Weighted clusters for a compass–Heisenberg-type model on a four-coordinated cubic net, K = (1, 1), J = 0.2

Spins 1/2 with Pauli matrices σ = (X, Y, Z) sit on an infinite four-coordinated cubic net. Its 3D cell has twelve sites (A1 to A12), and A3(0,1,0) is A3 shifted by (0,1,0) cells. Each cell's 24 bonds form two symmetry classes:
class 1, K₁ = 1: x-bonds A1–A2, A1–A3(0,1,0), A2–A3, A4–A9, A4–A12, A5–A6, A5–A11(0,0,1), A6–A11, A7–A8, A7–A10(1,0,0), A8–A10, A9–A12(−1,−1,−1) (making chains)
class 2, K₂ = 1: y-bonds A1–A4, A1–A4(1,0,1), A2–A8, A2–A8(1,1,0), A3–A5, A3–A5(0,−1,−1), A6–A7, A6–A7(−1,0,−1), A9–A10(0,1,−1), A9–A10(0,0,−2), A11–A12, A11–A12(−1,−1,0) (making chains)
H = Σ K σᵞᵢσᵞⱼ + J Σ σᵢ·σⱼ counts each bond once, with J = 0.2. Here γ is the bond's own axis. Bound the ground-state energy per site, e.

Bounds are rounded outwards (lower ones down, upper ones up). Unless stated otherwise, gaps and percentages come from the printed numbers.

Let k₁, k₂ be the means of ⟨σᵞσᵞ⟩ over each class and c₁, c₂ those of ⟨σ·σ⟩ over each class. Then e = k₁ + k₂ + 0.2 c₁ + 0.2 c₂. One bond is diagonal in Bell states, with levels −1.6, −0.8, 1.2, 1.2. Term by term, e ≥ −2 × 1.6 = −3.2000.

Any state bounds e from above. These repeat a unit along the given cell vectors, perhaps with commuting or disjoint gates on top, so that interval arithmetic can evaluate them on the infinite lattice.
optimized unit | repeated by | e ≤
24 unentangled spins | (1,1,0) (1,0,1) (0,1,1) | −1.4 + 10⁻⁶
24 spins with 48 commuting gates exp(−iθSᶻSᶻ), one a bond, in local axes | (1,1,0) (1,0,1) (0,1,1) | −1.6007
one 16-site and one 8-site cluster | (1,1,0) (1,0,1) (0,1,1) | −1.5075
one 16-site and one 8-site cluster joined by six 4-site gates | (1,1,0) (1,0,1) (0,1,1) | −1.5889

For Anderson's cluster bound, spread one cell's total couplings, 12 for k₁, 12 for k₂, 2.4 for c₁ and 2.4 for c₂, over the matching terms in a cluster, to make an operator W. Averaged over its symmetry copies, ⟨W⟩ = 12e in the ground state, so e ≥ λ/12 for its lowest eigenvalue λ. The weights can be tuned, and other terms added with weights that cancel over equivalent places, since neither changes that average. These are five of 35 clusters tried with tuned weights, each the best trade-off of bound and simplicity in its size range, except II, picked as a weaker contrast:
I, A1 with its four neighbours: A1, A2, A3(0,1,0), A4, A4(1,0,1)
II, a hexagon: A1, A4, A12, A11, A5(0,0,−1), A3(0,1,0)
III, a class-2 bond with its six neighbours: A1, A4, A12, A3(0,1,0), A2, A9, A1(−1,0,−1), A4(1,0,1)
IV, a class-2 bond with its six neighbours and two further sites: A1, A4, A12, A3(0,1,0), A2, A9, A1(−1,0,−1), A4(1,0,1), A11, A5(0,0,−1)
V, A1 with its four neighbours and eight further sites: A1, A2, A3(0,1,0), A4, A4(1,0,1), A12, A9(1,0,1), A5(0,0,−1), A8(1,1,0), A3, A2(0,1,0), A11, A10(1,1,0)

The table has certified lower bounds on e, with the number of free weights in brackets. The gap is from a row's best bound to the best trial state's energy, relative to that energy's magnitude, 1.6007.
cluster | sites | bonds by class | equal weights | tuned weights | added pair terms | added four-site terms | gap | seconds
I | 5 | 2+2 | −1.8762 | none free | none free | none free | 17% | <0.1
II | 6 | 3+3 | −2.0552 | none free | none free | none free | 28% | <0.1
III | 8 | 4+3 | −1.8485 | −1.8173 (4) | −1.8139 (14) | not run | 13% | 0.3
IV | 10 | 5+5 | −1.8587 | −1.7756 (8) | −1.7358 (31) | not run | 8.4% | 1
V | 13 | 8+6 | −1.8975 | −1.7698 (10) | −1.7233 (59) | not run | 7.7% | 44
On V, tuned weights close 43% of the gap from −1.8975 and added pair terms 16%. The 5 sites of I beat the 6 of II by 0.179.

Number the sites of IV from 1 to 10. Each row's terms share its weight evenly.
for | terms | equal weight | mean in a ground state of that W | tuned weight
k₁ | 1–4, 2–3 | 4.8 | −0.535 | 7.6
k₁ | 1–5, 2–6 | 4.8 | −0.675 | 3.1
k₁ | 9–10 | 2.4 | −0.587 | 1.3
k₂ | 1–2 | 2.4 | −0.485 | 5.8
k₂ | 1–8, 2–7 | 4.8 | −0.665 | 2.7
k₂ | 3–9, 4–10 | 4.8 | −0.703 | 3.5
c₁ | 1–4, 2–3 | 0.96 | −1.101 | 1.1
c₁ | 1–5, 2–6 | 0.96 | −1.641 | 1.4
c₁ | 9–10 | 0.48 | −1.496 | −0.1
c₂ | 1–2 | 0.48 | −1.043 | 1
c₂ | 1–8, 2–7 | 0.96 | −1.594 | 1.4
c₂ | 3–9, 4–10 | 0.96 | −2.055 | 0
Equal weights let k₂ be −0.703 on 3–9 but −0.485 on the equivalent 1–2. Tuning gives these two terms the weights 1.8 and 5.8, and both means become −0.583 in a mixture of the tuned W's lowest states. With these rounded weights, interval Cholesky factorization proves W ≥ −21.3095, so e ≥ −1.7758. The table's −1.7756 comes from a separate certificate, with the weights tuned to seven decimals.

That optimum still tells apart operators that the lattice makes equivalent. Added terms equalize the sets (a), (b) and (c) in turn, each the best of up to four tried, using seven of the 23 further free weights.
set | added terms | mean just before its turn | weight
(a) | X₁X₃, X₂X₄ | 0.451 | −1.48
(a) | X₁X₁₀, X₂X₉ | 0.364 | −0.32
(a) | X₄X₉, X₃X₁₀ | 0.394 | 0.75
(a) | X₅X₈, X₆X₇ | 0.576 | 1.05
(b) | X₁X₉, X₂X₁₀ | −0.362 | 1.25
(b) | X₃X₄ | −0.468 | −1.25
(c) | Y₁Y₃, Y₂Y₄ | 0.461 | −0.1
(c) | Y₁Y₁₀, Y₂Y₉ | 0.433 | −0.96
(c) | Y₄Y₉, Y₃Y₁₀ | 0.465 | 0.18
(c) | Y₅Y₈, Y₆Y₇ | 0.535 | 0.88
The twelve earlier weights are now 8.02, 2.39, 1.59, 7.25, 1.52, 3.23, 0.84, 1.7, −0.14, 0.73, 1.94, −0.27. With this rounding, W ≥ −21.0622, so e ≥ −1.7552, a gain of 0.0206. With unrounded weights, the three steps bring 55%, 25% and 20% of the gain. The table's −1.7358 comes from a separate certificate, with all 31 free weights tuned to seven decimals.

The best lower bound is the table's entry for V with added pair terms, whose certificate isn't printed. So −1.7233 ≤ e ≤ −1.6007, which is 0.2007 to 0.3233 below the unentangled state's −1.4.
uncertified mean | optimum of cluster V | best trial state | difference × coefficient in e
k₁ | −0.6057 | −0.8659 | −0.2602
k₂ | −0.5834 | −0.2427 | 0.3407
c₁ | −1.2465 | −1.0600 | 0.0373
c₂ | −1.4242 | −1.4008 | 0.0047
The last column adds up to 0.1225, which differs from cluster V's gap of 0.1226 owing to rounding.

Retuning cluster IV, without added terms, at other values of J gives these bounds, beside its uncertified means:
J | e ≥ | k₁ | k₂ | c₁ | c₂
−0.4 | −1.3683 | −0.52 | −0.50 | 0.42 | 0.45
−0.2 | −1.2468 | −0.59 | −0.59 | 0.16 | 0.18
0 | −1.2608 | −0.65 | −0.61 | −0.65 | −0.61
0.4 | −2.3409 | −0.63 | −0.57 | −1.43 | −1.43
0.6 | −2.9161 | −0.62 | −0.56 | −1.45 | −1.44
1 | −4.0783 | −0.61 | −0.55 | −1.46 | −1.45
Used as a trial state at another J, the original ground state has energy e + (c₁ + c₂)(J − 0.2), which can't be below that row's bound. Since e ≤ −1.6007, J = 1 gives c₁ + c₂ ≥ (−4.0783 + 1.6007)/0.8 ≥ −3.097 and J = 0 gives c₁ + c₂ ≤ (−1.2608 + 1.6007)/(−0.2) ≤ −1.699.